Two-electron density-matrix bounds for boroxine (B₃H₃O₃), (12e, 12o)

The model geometry is planar D3h, with these bond lengths in Å: B1–O1, B1–O3, B2–O1, B2–O2, B3–O2, B3–O3 1.36; B1–H1, B2–H2, B3–H3 1.17. Angle: O3–B1–O1 120°. H is the Coulomb Hamiltonian of 12 electrons in the 12 natural orbitals of a ¹A₁ CASSCF/cc-pVDZ solution, with 15 inner orbitals (9 a₁, 6 b₂) kept full. This finite model is defined by its integrals in double precision, and its lower bounds say nothing about the continuum.

Orbitals (C2v labels; main atomic weights; outer means beyond the valence shells):
1 (b₁): π(B–O); O 2p 71%, B 2p 28%
2 (a₁): σ(B–H); H 1s 50%, B 2p 24%
3 (a₁): σ(B1–H1); H1 1s 33%, B1 2p 23%, H2/H3 1s 17%
4 (b₂): σ(B2–H2, B3–H3); H2/H3 1s 50%, B2/B3 2p 35%
5 (a₂): π(B2–O1, B3–O3); O1/O3 2p 89%, B2/B3 2p 10%
6 (b₁): π(B–O); O2 2p 59%, O1/O3 2p 30%
7 (b₁): π*(B–O); B 2p 60%, O 2p 24%, non-valence 16%
8 (a₁): σ*(B–H); H 1s 47%, B 2s 34%
9 (a₂): partly outer O1/O3 p
10 (b₁): partly outer
11 (a₁): σ*(B1–H1); H1 1s 32%, B1 2p 17%, H2/H3 1s 16%
12 (b₂): σ*(B2–H2, B3–H3); H2/H3 1s 48%, B2/B3 2p 25%

The determinant Φ with occupations |222222000000⟩ lies at −300.7061 hartree. E is H's lowest singlet eigenvalue, in millihartree (mEh) from there, and −E will be called the correlation energy. How closely does each positivity condition bound E, and what does it forbid?

Energy bounds are rounded outwards (lower ones down, upper ones up). The gaps and percentages that follow come from the printed numbers, and are rounded down where marked ≥.

⟨H⟩ is linear in the one- and two-electron density matrices (the moments), so its minimum under conditions that every state obeys is a lower bound, here certified in interval arithmetic. The minimizing moments are called the optimum. With annihilators a, occupations n = a†a and their total N, ⟨B†B⟩ ≥ 0 for any linear combination B of monomials aa (D), a†a† (Q) or a†a (G). For aaa (T1) or a†aa (T2), the three-electron terms cancel in ⟨B†B + BB†⟩ ≥ 0. The moments are spin-invariant, and obey the sum rules ⟨X(N − 12)⟩ = ⟨XS_z⟩ = 0 for X = 1 or a†a. So the 12 electrons form 21 singlet and 45 triplet pairs, as do the 12 holes. The 1,446 distinct moments fill blocks of these sizes.
operators | A₁ | A₂ | B₁ | B₂
D, Q, spin 0 | 26 | 16 | 20 | 16
D, Q, spin 1 | 14 | 16 | 20 | 16
G, spin 0 | 40 | 32 | 40 | 32
G, spin 1 | 40 | 32 | 40 | 32
T1, spin 1/2 | 148 | 138 | 148 | 138
T1, spin 3/2 | 52 | 58 | 52 | 58
T2, spin 1/2 | 448 | 416 | 448 | 416
T2, spin 3/2 | 200 | 196 | 200 | 196

H couples Φ by V = 103 mEh to a function with occupations |122212101000⟩ that lies Δ = 2075 above it, so those two alone reach about Δ/2 − √(V² + Δ²/4) = −5.1. Full CI (57,008 ¹A₁ functions) gives a state Ψ with the leading weights |222222000000⟩ 0.951, |122212101000⟩ 0.0039, |122221100100⟩ 0.0039, |211222010010⟩ 0.0033, |212122010001⟩ 0.0033, |222211101000⟩ 0.0025 and occupations 1.986, 1.985, 1.985, 1.985, 1.980, 1.980, 0.025, 0.016, 0.015, 0.015, 0.015, 0.015. Ψ proves E ≤ −85.0594 and is numerically exact, so a lower bound's gap to that is its own slack. Among cheaper upper bounds, CISD (193 functions) gives −81.7, CISDT (1,523 functions) gives −81.8 and CISDTQ (7,174 functions) gives −85.001.

In the ladder, Pauli caps each spin orbital at one electron. An eigenvalue is the least value of a condition's mean square over B with coefficients of norm 1, and the last column has those below −10⁻⁵ of the next two conditions, at each optimum.
conditions | E ≥ | gap | gap over −E | seconds | eigenvalues
D | −6893 | 6807.9406 | 8004% | 0.8 | Q −1.3, G −11
D+Pauli | −6877 | 6791.9406 | 7985% | 0.8 | Q −1.0, G −10
DQ | −1167 | 1081.9406 | 1272% | 0.8 | G −5.0, T1 −0.50
DG | −91.35 | 6.2906 | 7.4% | 1.3 | Q −0.015, T1 −0.016
DQG | −89.66 | 4.6006 | 5.4% | 1.4 | T1 −0.0067, T2 −0.014
DQG+T1 | −85.991 | 0.9316 | 1.1% | 4.2 | T2 −0.0028
DQG+T2 | −85.0817 | 0.0223 | 0.026% | 38 | –
DQG+T1+T2 | −85.0817 | 0.0223 | 0.026% | 44 | –

D alone lets orbital 2 [σ(B–H)] hold 2.27 electrons, and Pauli closes 0.2% of the D gap.

The D+Pauli optimum violates Q, for example on orbital 2 [σ(B–H)]. For B = a†₂↑a†₂↓, B†B = (1−n₂↑)(1−n₂↓) = 1 − n₂↑ − n₂↓ + n₂↑n₂↓ has the mean 0.002 in Ψ, but −0.997 in that optimum. In all, Q closes 84% of the D+Pauli gap. Imposing this inequality alone gives E ≥ −6778, or 1.7% of the gain from Q.

The DQ optimum violates G, for example on orbitals 1 [π(B–O)] and 8 [σ*(B–H)]. For B = a†₁↑a₈↑, B†B = (1−n₁↑)n₈↑ = n₈↑ − n₁↑n₈↑ has the rounded mean 0.000 in Ψ, but −1.994 in that optimum. In all, G closes 99.6% of the DQ gap. Imposing this inequality alone gives E ≥ −1165, or 0.2% of the gain from G. All of G on these 2 orbitals gives E ≥ −1165, or 0.2% of that gain.

The DG optimum violates Q, for example on orbitals 3 [σ(B1–H1)], 4 [σ(B2–H2, B3–H3)], 11 [σ*(B1–H1)] and 12 [σ*(B2–H2, B3–H3)]. Take B₁ = a†₁₂↑a†₁₂↓, B₂ = a†₁₁↑a†₁₁↓, B₃ = a†₃↑a†₃↓ and B₄ = a†₄↑a†₄↓.
rounded mean of | Ψ | DG
B₁†B₁ = (1−n₁₂↑)(1−n₁₂↓) = 1 − n₁₂↑ − n₁₂↓ + n₁₂↑n₁₂↓ | 0.9888 | 0.9897
B₂†B₂ = (1−n₁₁↑)(1−n₁₁↓) = 1 − n₁₁↑ − n₁₁↓ + n₁₁↑n₁₁↓ | 0.9888 | 0.9897
B₃†B₃ = (1−n₃↑)(1−n₃↓) = 1 − n₃↑ − n₃↓ + n₃↑n₃↓ | 0.0039 | 0.0036
B₄†B₄ = (1−n₄↑)(1−n₄↓) = 1 − n₄↑ − n₄↓ + n₄↑n₄↓ | 0.0039 | 0.0036
B₁†B₂ = a₁₂↓a₁₂↑a†₁₁↑a†₁₁↓ = a†₁₁↑a†₁₁↓a₁₂↓a₁₂↑ | 0.0012 | 0.0031
B₁†B₃ = a₁₂↓a₁₂↑a†₃↑a†₃↓ = a†₃↑a†₃↓a₁₂↓a₁₂↑ | −0.0139 | −0.0222
B₁†B₄ = a₁₂↓a₁₂↑a†₄↑a†₄↓ = a†₄↑a†₄↓a₁₂↓a₁₂↑ | −0.0435 | −0.0472
B₂†B₃ = a₁₁↓a₁₁↑a†₃↑a†₃↓ = a†₃↑a†₃↓a₁₁↓a₁₁↑ | −0.0435 | −0.0472
B₂†B₄ = a₁₁↓a₁₁↑a†₄↑a†₄↓ = a†₄↑a†₄↓a₁₁↓a₁₁↑ | −0.0139 | −0.0222
B₃†B₄ = a₃↓a₃↑a†₄↑a†₄↓ = a†₄↑a†₄↓a₃↓a₃↑ | 0.0013 | −0.0020
For B = B₁ + B₂ + 10B₃ + 10B₄, the last column gives ⟨B†B⟩ = 0.9897 + 0.9897 + 100×0.0036 + 100×0.0036 + 2×0.0031 − 20×0.0222 − 20×0.0472 − 20×0.0472 − 20×0.0222 − 200×0.0020 = −0.4704, against 0.7240 in Ψ. In all, Q closes 27% of the DG gap. Imposing this 4×4 block alone gains next to nothing. All of Q on these 4 orbitals gains next to nothing.

The DQG optimum violates T1, for example on orbitals 3 [σ(B1–H1)], 4 [σ(B2–H2, B3–H3)], 7 [π*(B–O)], 9 [partly outer O1/O3 p] and 10 [partly outer]. Take B₁ = a₁₀↑a₇↑a₄↓ and B₂ = a₉↑a₇↑a₃↓ (braces are anticommutators).
rounded mean of | Ψ | DQG
{B₁†, B₁} = n₄↓n₇↑n₁₀↑ + (1−n₄↓)(1−n₇↑)(1−n₁₀↑) = 1 − n₄↓ − n₇↑ − n₁₀↑ + n₄↓n₇↑ + n₄↓n₁₀↑ + n₇↑n₁₀↑ | 0.0076 | −0.0004
{B₂†, B₂} = n₃↓n₇↑n₉↑ + (1−n₃↓)(1−n₇↑)(1−n₉↑) | 0.0076 | −0.0004
{B₁†, B₂} = [n₇↑ + (1−n₇↑)]a†₄↓a†₁₀↑a₉↑a₃↓ = a†₄↓a†₁₀↑a₉↑a₃↓ | 0.0000 | −0.0018
The last column's −0.0004 for B₁ is already impossible, and the cross term makes it worse. For B = B₁ + B₂, ⟨B†B + BB†⟩ = −0.0004 − 0.0004 − 2×0.0018 = −0.0044, against 0.0152 in Ψ. In all, T1 closes 80% of the DQG gap. Imposing this 2×2 block alone gains next to nothing. All of T1 on these 5 orbitals gains next to nothing.

The DQG optimum violates T2, for example on orbitals 7 [π*(B–O)], 9 [partly outer O1/O3 p] and 10 [partly outer]. Take B₁ = a†₇↓a₁₀↑a₉↑ and B₂ = a†₉↓a₁₀↑a₇↑.
rounded mean of | Ψ | DQG
{B₁†, B₁} = (1−n₇↓)n₉↑n₁₀↑ + n₇↓(1−n₉↑)(1−n₁₀↑) = n₇↓ − n₇↓n₉↑ − n₇↓n₁₀↑ + n₉↑n₁₀↑ | 0.0058 | 0.0085
{B₂†, B₂} = n₇↑(1−n₉↓)n₁₀↑ + (1−n₇↑)n₉↓(1−n₁₀↑) | 0.0033 | 0.0001
{B₁†, B₂} = −[n₁₀↑ + (1−n₁₀↑)]a†₉↑a†₉↓a₇↓a₇↑ = −a†₉↑a†₉↓a₇↓a₇↑ | −0.0036 | −0.0041
In the last column the cross term's size exceeds the Cauchy–Schwarz limit √(0.0085×0.0001) = 0.0009. For B = B₁ + 2B₂, ⟨B†B + BB†⟩ = 0.0085 + 4×0.0001 − 4×0.0041 = −0.0075, against 0.0046 in Ψ. In all, T2 closes 99.5% of the DQG gap. Imposing this 2×2 block alone gives E ≥ −89.62, or 0.9% of the gain from T2. All of T2 on these 3 orbitals gives E ≥ −89.38, or 6.1% of that gain.

T2 closes 98% of the DQG+T1 gap. Its eigenvalue −0.0028 at that optimum belongs to B = 0.20 a†₈↓a₁₁↓a₃↑ + 0.20 a†₈↓a₁₂↓a₄↑ + 0.20 a†₁₁↑a₈↑a₃↑ + 0.20 a†₁₂↑a₈↑a₄↑ − 0.20 a†₂↓a₃↓a₃↑ + …

The optima's moments, here and above, are uncertified. In this selection, n with no arrow counts both spins, and S is an orbital's spin.
rounded mean of | Ψ | DQG+T1+T2 | DQG+T1 | DQG | DQ
n₁ | 1.986 | 1.986 | 1.985 | 1.983 | 1.000
n₂ | 1.985 | 1.985 | 1.985 | 1.984 | 1.000
n₃, n₄ | 1.985 | 1.985 | 1.984 | 1.984 | 1.000
n₅, n₆ | 1.980 | 1.980 | 1.979 | 1.979 | 1.000
n₇ | 0.025 | 0.025 | 0.026 | 0.025 | 1.000
n₈ | 0.016 | 0.016 | 0.016 | 0.016 | 1.000
n₉, n₁₀, n₁₁, n₁₂ | 0.015 | 0.015 | 0.015 | 0.016 | 1.000
a†₇↑a†₇↓a₅↓a₅↑ | −0.048 | −0.048 | −0.049 | −0.051 | 0.000
a†₉↑a†₉↓a₅↓a₅↑ | −0.045 | −0.045 | −0.045 | −0.048 | 0.000
a†₁₁↑a†₁₁↓a₃↓a₃↑ | −0.044 | −0.044 | −0.044 | −0.046 | 0.000
S₇·S₉ | −0.005 | −0.005 | −0.005 | −0.005 | 0.000

So −85.0817 ≤ E ≤ −85.0594. CISD provably holds at least 81.7/89.66 ≥ 91.1% of the correlation energy by DQG, and 81.7/85.0817 ≥ 96.0% by DQG+T1+T2.